Bounds on the magnetization curve of the spin-1/2 Heisenberg antiferromagnet on a bond-depleted simple cubic lattice, J = (1, 1/2, 1/2, 1/2)

Spins 1/2 sit on an infinite simple cubic lattice with 1/15 of its bonds removed. Its 3D cell has five sites (A1 to A4, B), and A1(1,0,0) is A1 shifted by (1,0,0) cells. Each cell's 14 bonds form four symmetry classes:
class 1, J₁ = 1: A1–A1(1,0,0), A2–A2(1,0,0), A3–A3(1,0,0), A4–A4(1,0,0) (making chains)
class 2, J₂ = 1/2: A1–B, A2–B(0,1,0), A3–B(0,1,1), A4–B(0,0,1) (making four-arm stars)
class 3, J₃ = 1/2: A1–A3(0,0,−1), A2–A4(0,1,0) (making dimers)
class 4, J₄ = 1/2: A1–A2, A1–A4, A2–A3, A3–A4 (making squares)
H = Σ J Sᵢ·Sⱼ − h Σ Sᶻᵢ counts each bond once, with ħ = 1. Bound the ground-state energy per site e at every h ≥ 0, and the field h* at which all spins become polarized.

Decimal bounds and ranges are rounded outwards (lower ends down, upper ends up). Gaps come from the rounded bounds.

Let c₁, c₂, c₃, c₄ be the mean of ⟨S·S⟩ over each class, and m that of ⟨Sᶻ⟩, which by site letter is m = (4/5)m(A) + (1/5)m(B). Then e = (4/5)c₁ + (2/5)c₂ + (1/5)c₃ + (2/5)c₄ − hm. A piece with total spin T has Tᶻ ≤ T, so any rising line under its levels, plotted against T, is an operator inequality in Tᶻ. Averaged over the piece's symmetry copies, it holds for these means in any state. S₁, S₂, … are a piece's spins as listed, and a sum of spins shares its letter with its quantum number.

The bond A1–A1(1,0,0) has levels −3/4, 1/4 at T = 0, 1, so c₁ ≥ max[−3/4, 2m(A) − 3/4].
The bond A1–B likewise gives c₂ ≥ max[−3/4, m(A) + m(B) − 3/4].
The bond A1–A3(0,0,−1) likewise gives c₃ ≥ max[−3/4, 2m(A) − 3/4].
The bond A1–A2 likewise gives c₄ ≥ max[−3/4, 2m(A) − 3/4].
(a) On the six-arm star {A1, A2, A4, B, A1(1,0,0), A1(−1,0,0), A3(0,0,−1)}, K = S₂+…+S₇ and T = S₁+K give S₁·K = (1/2)T(T+1) − (1/2)K(K+1) − 3/8. Its lowest level for each T is −1, −3/2, −2, 3/2 at T = 1/2, 3/2, 5/2, 7/2, and Tᶻ averages to 6m(A) + m(B). So
  2c₁ + c₂ + c₃ + 2c₄ ≥ max[−2, 21m(A) + (7/2)m(B) − 43/4].
(b) On the square {A1, A2(1,0,0), A2, A1(1,0,0)} (opposite corners first), K = S₁+S₂, L = S₃+S₄ and T = K+L give K·L = (1/2)T(T+1) − (1/2)L(L+1) − (1/2)K(K+1). Its lowest level for each T is −2, −1, 1 at T = 0, 1, 2, and Tᶻ averages to 4m(A). So
  2c₁ + 2c₄ ≥ max[−2, 4m(A) − 2, 8m(A) − 3].
(c) On the four-arm star {A1, B, A1(1,0,0), A1(−1,0,0), A3(0,0,−1)}, K = S₂+S₃+S₄+S₅ and T = S₁+K give S₁·K = (1/2)T(T+1) − (1/2)K(K+1) − 3/8. Its lowest level for each T is −1, −3/2, 1 at T = 1/2, 3/2, 5/2, and Tᶻ averages to 4m(A) + m(B). So
  2c₁ + c₂ + c₃ ≥ max[−3/2, 10m(A) + (5/2)m(B) − 21/4].
(d) On the five-arm star {A1, A2, A4, B, A1(1,0,0), A1(−1,0,0)}, K = S₂+…+S₆ and T = S₁+K give S₁·K = (1/2)T(T+1) − (1/2)K(K+1) − 3/8. Its lowest level for each T is −3/4, −5/4, −7/4, 5/4 at T = 0, 1, 2, 3, and Tᶻ averages to 5m(A) + m(B). So
  2c₁ + c₂ + 2c₄ ≥ max[−7/4, 15m(A) + 3m(B) − 31/4].

Minimizing e under these, with c₁ ≤ 1/4, c₂ ≤ 1/4, c₃ ≤ 1/4, c₄ ≤ 1/4, |m(A)| ≤ 1/2 and |m(B)| ≤ 1/2, gives a broken line:
h | optimal c₁, c₂, c₃, c₄ | optimal m(A), m(B) | e ≥
0 to 5/4 | −11/20, −3/20, −1/4, −1/4 | 1/10, 1/2 | −13/20 − (9/50)h
5/4 to 3 | −13/28, −3/28, −13/28, −1/4 | 1/7, 1/2 | −17/28 − (3/14)h
3 to 4 | −1/4, 0, −1/4, −1/4 | 1/4, 1/2 | −7/20 − (3/10)h
above 4 | 1/4, 1/4, 1/4, 1/4 | 1/2, 1/2 | 9/20 − (1/2)h
As e is concave in h, and its slope is at least −1/2, only the corners need proof, each by a positive combination of the inequalities:
  h = 0: e = (1/5)(2c₁ + c₂ + c₃) + (1/5)(2c₁ + c₂ + 2c₄) ≥ −3/10 − 7/20 = −13/20
  h = 5/4: e = (1/20)(−m(B)) + (2/5)(c₁ − 2m(A)) + (1/5)(c₂ − m(A) − m(B)) + (1/5)(2c₁ + c₂ + c₃ + 2c₄) ≥ −1/40 − 3/10 − 3/20 − 2/5 = −7/8
  h = 3: e = (1/5)(−m(B)) + (2/5)(c₁ − 2m(A)) + (2/5)(c₂ − m(A) − m(B)) + (1/5)(c₃ − 2m(A)) + (2/5)(c₁ + c₄ − 2m(A)) ≥ −1/10 − 3/10 − 3/10 − 3/20 − 2/5 = −5/4
  h = 4: e = (2/5)(−m(B)) + (4/5)(c₁ − 2m(A)) + (2/5)(c₂ − m(A) − m(B)) + (1/5)(c₃ − 2m(A)) + (2/5)(c₄ − 2m(A)) ≥ −1/5 − 3/5 − 3/10 − 3/20 − 3/10 = −31/20

Trial states give upper bounds. In the cone state the spins have azimuth 0° at A1, 180° at A2, 0° at A3, 180° at A4, 180° at B, advancing by 180°, 180° and 180° per cell along the axes, and one polar angle θ. So e ≤ −(9/20) sin²θ + (9/20) cos²θ − (1/2)h cos θ, which is least at cos θ = (5/18)h, up to 1.
State 1 has all spins up: c₁ = 1/4, c₂ = 1/4, c₃ = 1/4, c₄ = 1/4 and m = 1/2, so e ≤ 9/20 − (1/2)h.

The pieces are added one at a time below. Gaps are relative to 0.450, the size of the trial energy at h = 0. The last column is what the inequalities allow once e is at most the trial energy, before that is rounded.
h | e ≥ from bonds | with (a) | with (b) | with (c) | with (d) | e ≤ | gap | m over its saturated value
0 | −1.350 | −0.850 | −0.850 | −0.750 | −0.650 | −0.450 (cone) | 44% | ≤ 0.54
1 | −1.350 | −0.850 | −0.850 | −0.850 | −0.830 | −0.519 (cone) | 69% | ≤ 0.69
2 | −1.350 | −1.060 | −1.036 | −1.036 | −1.036 | −0.727 (cone) | 69% | 0.07 to 0.83
3 | −1.450 | −1.305 | −1.250 | −1.250 | −1.250 | −1.075 (cone) | 39% | 0.28 to 0.95

Above h = 4 the lower bound equals the polarized state's energy, so h* ≤ 4. The cone is lower than that state up to h = 18/5. Small tilts εu, with u = 3, −3, 3, −3, −1 on A1, A2, A3, A4, B and reversed with each step along the first, second or third axis, do better. As Σ(uᵢ − uⱼ)² is 144, 64, 72 and 144 by class, they change a cell's energy by ε²/2 times hΣSᵢuᵢ² − ΣJSᵢSⱼ(uᵢ − uⱼ)² = (37/2)h − 71, which is negative for h < 142/37. So 3.837 ≤ h* ≤ 4.000.